Bounds on the charge gap of a 12-site piece of the triangular lattice in the extended Hubbard model

The sites, with one orbital each, lie on a triangular grid:

 1   2   3   4
   5       6
     7   8   9  10
      11      12

The 17 nearest-neighbour bonds are 1–2–3–4, 7–8–9–10, 1–5, 2–5, 3–6, 4–6, 5–7, 6–8, 6–9, 7–11, 8–11, 9–12 and 10–12. The Hamiltonian is H = −t Σ hᵢⱼ + U Σ nᵢ↑nᵢ↓ + V Σ (nᵢ − 1)(nⱼ − 1), where hᵢⱼ = Σσ (c†ᵢσ cⱼσ + h.c.) hops along a bond. Here t = 1, U = 8 and V = 2 on the bonds, so energies are in units of t.

E(N) is the lowest energy of this finite lattice model with N electrons and any spin. We bound Δ = E(13) + E(11) − 2E(12).

Bounds are rounded outwards (lower ones down, upper ones up). Differences and percentages come from the printed numbers.

The one-electron levels are −3.096, −2.253, −1.879, −1.591, 0, 0.347, 0.687, 1, 1.478, 1.532, 1.775 and 2, so 12 free electrons close a shell below a gap of 0.340. Site by site, the frontier orbitals are (0, 0.46, 0.30, −0.41, −0.46, −0.16, −0.30, 0.16, 0, 0, 0.41, 0) at 0.347 and (0.62, −0.21, −0.26, 0.42, −0.21, −0.03, −0.26, −0.03, −0.11, 0.07, 0.42, 0.07) at 0.687. The interaction alone is least for occupations such as 111111111110, 111111111111 and 211111111111, with 11, 12 and 13 electrons.

energy | N = 11 | N = 12 | N = 13 | second difference
free electrons | −17.291 | −16.944 | −16.257 | 0.340
least interaction energy | 0 | 0 | 8 | 8
best determinant found (upper bounds) | −6.365 | −3.989 | 1.833 | 3.446
Lanczos vector (upper bounds) | −8.495 | −5.483 | 0.475 | 2.946

The Lanczos vectors have spins 1/2, 0 and 1/2. To prove Δ > 0, lower bounds on E(11) and E(13) must add up to more than 2×(−5.483) = −10.966. For each N we minimize ⟨H⟩ over moments for which ⟨A†B⟩ is a positive semidefinite matrix and ⟨A†(Σnᵢ − N)⟩ = 0, averaging over the four permutations of the sites that preserve H, and verify the dual solution in interval arithmetic. For N = 11 and 13 every multiplet has a member with total Sᶻ = ½, so that is fixed too. Rung 0 draws A and B from 1, cᵢσ, nᵢ, nᵢ↑nᵢ↓, cᵢ↑cᵢ↓ and the spins Sᵢ, and each later rung adds a family, all together with adjoints, spin-rotated images and i ↔ j.

rung | added | most moments | seconds | E(11) ≥ | E(12) ≥ | E(13) ≥ | Δ ≥ | Δ ≤
0 | – | 422 | 0.4 | −18.495 | −16.651 | −9.363 | −16.892 | 25.282
1 | nᵢ↓cᵢ↑ on the 12 sites | 604 | 0.6 | −12.403 | −9.397 | −4.032 | −5.469 | 10.774
2 | c†ᵢσ cⱼσ′ and cᵢσ cⱼσ′ on the 17 bonds | 2190 | 16 | −10.202 | −7.113 | −1.805 | −1.041 | 6.206
3 | Sᶻᵢcⱼ↑ + S⁻ᵢcⱼ↓ on the 17 bonds | 3105 | 37 | −9.793 | −6.478 | −1.140 | 0.033 | 4.936

Rung 3 is the first to prove Δ > 0. By the last, 12 electrons are favoured over both 11 and 13 for every chemical potential between −5.483 + 9.793 = 4.310 and −1.140 + 5.483 = 4.343. The last brackets on the three energies are 1.298, 0.995 and 1.615 wide, which makes that on Δ 4.903 wide, or 166% of the trial states' |Δ|.

Rung 2 gives these bounds when it is told less about the sector.

rung 2 with | E(11) ≥ | E(12) ≥ | E(13) ≥ | Δ ≥ | Δ ≤
no condition on Sᶻ | −10.294 | −7.113 | −1.876 | −1.204 | 6.206
only ⟨Σnᵢ⟩ = N | −10.294 | −7.113 | −1.877 | −1.205 | 6.206

These are some of the last rung's uncertified moments, with the symmetry-averaged trial states' in brackets.

moment | N = 11 | N = 12 | N = 13
⟨n₁⟩ | 0.926 (0.944) | 0.992 (0.983) | 1.078 (1.055)
⟨n₂⟩ | 0.925 (0.977) | 1.010 (1.011) | 1.099 (1.083)
⟨n₃⟩ | 0.917 (0.926) | 1.012 (1.016) | 1.105 (1.112)
⟨n₄⟩ | 0.925 (0.925) | 1.001 (0.988) | 1.083 (1.132)
⟨n₆⟩ | 0.900 (0.851) | 0.987 (1.007) | 1.069 (1.065)
⟨n₉⟩ | 0.890 (0.860) | 0.993 (1.009) | 1.067 (1.165)
⟨n₁₀⟩ | 0.926 (0.919) | 0.997 (0.981) | 1.072 (0.997)
Σ⟨nᵢ↑nᵢ↓⟩ | 0.636 (0.717) | 0.850 (0.765) | 1.565 (1.663)

Around other electron numbers, rung 2 gives:

N | E(N) ≥ | E(N) ≤ | Δ ≥ | trial Δ | Δ ≤
8 | −12.823 | −11.914 | – | – | –
9 | −12.912 | −11.377 | −2.305 | 0.420 | 3.490
10 | −12.236 | −10.420 | −2.274 | 0.968 | 4.600
11 | −10.202 | −8.495 | −2.359 | 1.087 | 4.501
12 | −7.113 | −5.483 | −1.041 | 2.946 | 6.206
13 | −1.805 | 0.475 | −3.164 | 0.784 | 5.344
14 | 4.899 | 7.217 | −3.219 | 0.927 | 5.563
15 | 13.020 | 14.886 | −2.683 | 0.676 | 4.408
16 | 22.190 | 23.231 | – | – | –